Exactly solvable pieces for the SU(3) Heisenberg model on a bond-depleted face-centred cubic lattice, J = (1, 1)

SU(3) spins, each with three colours, sit on an infinite face-centred cubic lattice with 1/4 of its bonds removed. Its 3D cell has two sites (A, B), and B(0,−1,0) is B shifted by (0,−1,0) cells. Each cell's nine bonds form two symmetry classes:
class 1, J₁ = 1: A–B, A–B(0,−1,0), A–B(0,0,−1), A–B(1,−1,0), A–B(−1,0,−1), A–B(0,−1,−1) (making a connected net)
class 2, J₂ = 1: A–A(1,0,0), A–A(0,1,0), A–A(1,−1,0) (making sheets)
H = Σ J Pᵢⱼ counts each bond once, and Pᵢⱼ swaps two sites' colours. Bound the ground-state energy per site, e.

Decimal bounds are rounded outwards (lower ones down, upper ones up). Gaps and percentages come from the printed numbers.

Let pₖ be the mean of ⟨P⟩ over class k. The classes have 3 and 3/2 bonds per site, so e = 3p₁ + (3/2)p₂. An operator inequality on a small piece, averaged over its symmetry copies, constrains p₁ and p₂ in any state. Minimizing e under such constraints gives a lower bound. A piece's sites are numbered as listed. The sum C of all swaps within a set equals Σ (column − row) over the boxes of its Young diagram, which has at most three rows, and subsets' diagrams combine by the Littlewood–Richardson rule. Diagrams are given by row lengths, in the order of the C terms.

Single bonds allow −1 ≤ p₁, p₂ ≤ 1, so e ≥ −9/2, with the optimum p = (−1, −1).

Stars.
(a) On the six-arm star {A, B, B(0,−1,0), B(0,0,−1), B(1,−1,0), B(−1,0,−1), B(0,−1,−1)}, P₁₂+P₁₃+P₁₄+P₁₅+P₁₆+P₁₇ = C(1…7) − C(2…7) has minimum −2, at [3,3,1] [3,3] (C = 1, 3), [4,2,1] [4,2] (C = 3, 5) and [5,1,1] [5,1] (C = 7, 9), and next −1. Its six bonds of class 1 give 6p₁ ≥ −2, which the last optimum's −6 violates.
(b) On the twelve-arm star {A, B, A(1,0,0), A(−1,0,0), A(0,1,0), A(0,−1,0), B(0,−1,0), B(0,0,−1), A(1,−1,0), A(−1,1,0), B(1,−1,0), B(−1,0,−1), B(0,−1,−1)}, P₁₂+P₁₃+P₁₄+P₁₅+P₁₆+P₁₇+P₁₈+P₁₉+P₁,₁₀+P₁,₁₁+P₁,₁₂+P₁,₁₃ = C(1…13) − C(2…13) has minimum −2, at [6,6,1] [6,6] (C = 22, 24), [7,5,1] [7,5] (C = 24, 26), [8,4,1] [8,4] (C = 28, 30) and others, and next −1. Its six class-1 and six class-2 bonds give 6p₁ + 6p₂ ≥ −2, which the last optimum's −12 violates.
By (a) and (b), e = (1/4)(6p₁) + (1/4)(6p₁ + 6p₂) ≥ −1/2 − 1/2 = −1, now at p = (−1/3, 0).

Simplices.
(c) On the tetrahedron {A, A(1,0,0), A(0,1,0), B(0,0,−1)}, P₁₂+P₁₃+P₁₄+P₂₃+P₂₄+P₃₄ = C(1…4) has minimum −2, at [2,1,1], and next 0, at [2,2]. Its bonds 1–4, 2–4, 3–4 (class 1) and 1–2, 1–3, 2–3 (class 2) give 3p₁ + 3p₂ ≥ −2, which the last optimum's −1 satisfies.
They gain nothing, as p = (−1/3, 0) still satisfies all 3 inequalities kept for these pieces. The others are 2p₁ + p₂ ≥ −3, from equal weights on the triangle {A, B, A(0,1,0)}; and 3p₂ ≥ −3, from equal weights on the triangle {A, A(1,0,0), A(0,1,0)}.

Complete multipartite pieces.
(d) On the square {A, A(1,0,0), B(0,0,−1), B(1,−1,0)} (opposite corners first), P₁₃+P₁₄+P₂₃+P₂₄ = C(1…4) − C(3,4) − C(1,2) has minimum −2, at [2,1,1] [2] [1,1] (C = −2, 1, −1) and [2,2] [2] [2] (C = 0, 1, 1), up to swapping like groups of sites, and next 0, for example at [2,1,1] [1,1] [1,1] (C = −2, −1, −1). Its four bonds of class 1 give 4p₁ ≥ −2, which the last optimum's −4/3 satisfies.
They gain nothing, as p = (−1/3, 0) still satisfies all 6 inequalities kept for these pieces. The others aren't listed here.

Pieces with weighted inner bonds gain nothing, as p = (−1/3, 0) still satisfies all 51 inequalities kept for these pieces, which aren't listed here.

Trial states give upper bounds.
A group of n sites, antisymmetrized in n colours, has P = −1 inside. Between groups of n and m sites with s colours in common, ⟨P⟩ = s/(nm).
Colour {A, A(0,−1,0)} with 1,2, {B} with 3 and {B(0,0,1)} with 3, and repeat by (1,0,0), (1,−1,1) and (1,−2,0). Then p₁ = 0 and p₂ = (−1 + 5 × 1/2)/6 = 1/4, so e ≤ 3/8 = 0.375.
Colour {A, A(0,−1,0), B(0,−1,0)} with 1,2,3 and {B, A(0,1,0), B(0,0,−1)} with 1,2,3, and repeat by (1,0,0), (1,−2,1) and (0,1,1). Then p₁ = (4 × (−1) + 14 × 1/3)/18 = 1/27 and p₂ = (−1 + 8 × 1/3)/9 = 5/27, so e ≤ 7/18 < 0.3889.
Random colours have e = 3/2, and the first state gains 9/8 on that.

Each row keeps the pieces above it, except in the last column. Gaps run from the exact fractions above to the 3/8 of the first state, relative to that gain.
pieces added | inequalities kept for these pieces (the strongest for each left side) | e ≥ | gap | e ≥ from these and single bonds
single bonds | 4 | −4.5000 | 433% | −4.5000
stars | 7 | −1.0000 | 122% | −1.0000
simplices | 3 | −1.0000 | 122% | −2.5000
complete multipartite pieces | 6 | −1.0000 | 122% | −1.8000
pieces with weighted inner bonds | 51 | −1.0000 | 122% | −1.1539
The last column also rests on:
  4p₁ + 5p₂ ≥ −3, from equal weights on the complete multipartite graph of 1 + 1 + 4 sites {A, A(1,0,0), A(0,1,0), B(0,0,−1), A(1,−1,0), B(1,−1,0)}
  10p₁ + 12p₂ ≥ −6, from weights 4 (1–2), 2 (1–3, 1–4, 1–5, 1–6, 2–3, 2–4, 2–5, 2–6) and 1 (3–4, 5–6) on the 6-site piece {A, A(1,0,0), A(0,1,0), B(0,0,−1), A(1,−1,0), B(1,−1,0)}
  18p₁ + 6p₂ ≥ −6, from weights 3 (1–2, 1–3, 1–4, 1–5, 1–6, 1–7) and 1 (2–3, 2–4, 3–4, 5–6, 5–7, 6–7) on the 7-site piece {B, A, A(0,1,0), A(−1,1,0), A(0,0,1), A(1,0,1), A(0,1,1)}
  for simplices, e = (3/2)p₁ + (1/2)(3p₁ + 3p₂) ≥ −3/2 − 1 = −5/2
  for complete multipartite pieces, e = (9/20)(4p₁) + (3/10)(4p₁ + 5p₂) ≥ −9/10 − 9/10 = −9/5
  for pieces with weighted inner bonds, e = (3/52)(10p₁ + 12p₂) + (7/52)(18p₁ + 6p₂) ≥ −9/26 − 21/26 = −15/13
Of the inequalities kept in all rows together, 58 aren't printed above, as no bound in the table needs them.

So −1.0000 ≤ e ≤ 0.3750. The first state leaves slack 2 in (a) and 7/2 in (b). Multiplied by 1/4 and 1/4, that is 36% and 64% of the gap of 11/8. With e ≤ 3/8, single bonds and the lettered inequalities force −0.334 ≤ p₁ ≤ 0.584; −0.917 ≤ p₂ ≤ 0.917.

With unweighted pieces alone, the bound depends on the number of colours as follows:
colours | inequalities that decide | e ≥
2 | 2p₁ + p₂ ≥ 0 (triangle) | 0
3 | 6p₁ ≥ −2 (six-arm star); 6p₁ + 6p₂ ≥ −2 (twelve-arm star) | −1
4 | 6p₁ ≥ −3 (six-arm star); 6p₁ + 6p₂ ≥ −3 (twelve-arm star) | −3/2
5 | 6p₁ ≥ −4 (six-arm star); 6p₁ + 6p₂ ≥ −4 (twelve-arm star) | −2
6 | 6p₁ ≥ −5 (six-arm star); 6p₁ + 6p₂ ≥ −5 (twelve-arm star) | −5/2
8 | p₁ ≥ −1 (bond); 6p₁ + 6p₂ ≥ −7 (twelve-arm star) | −13/4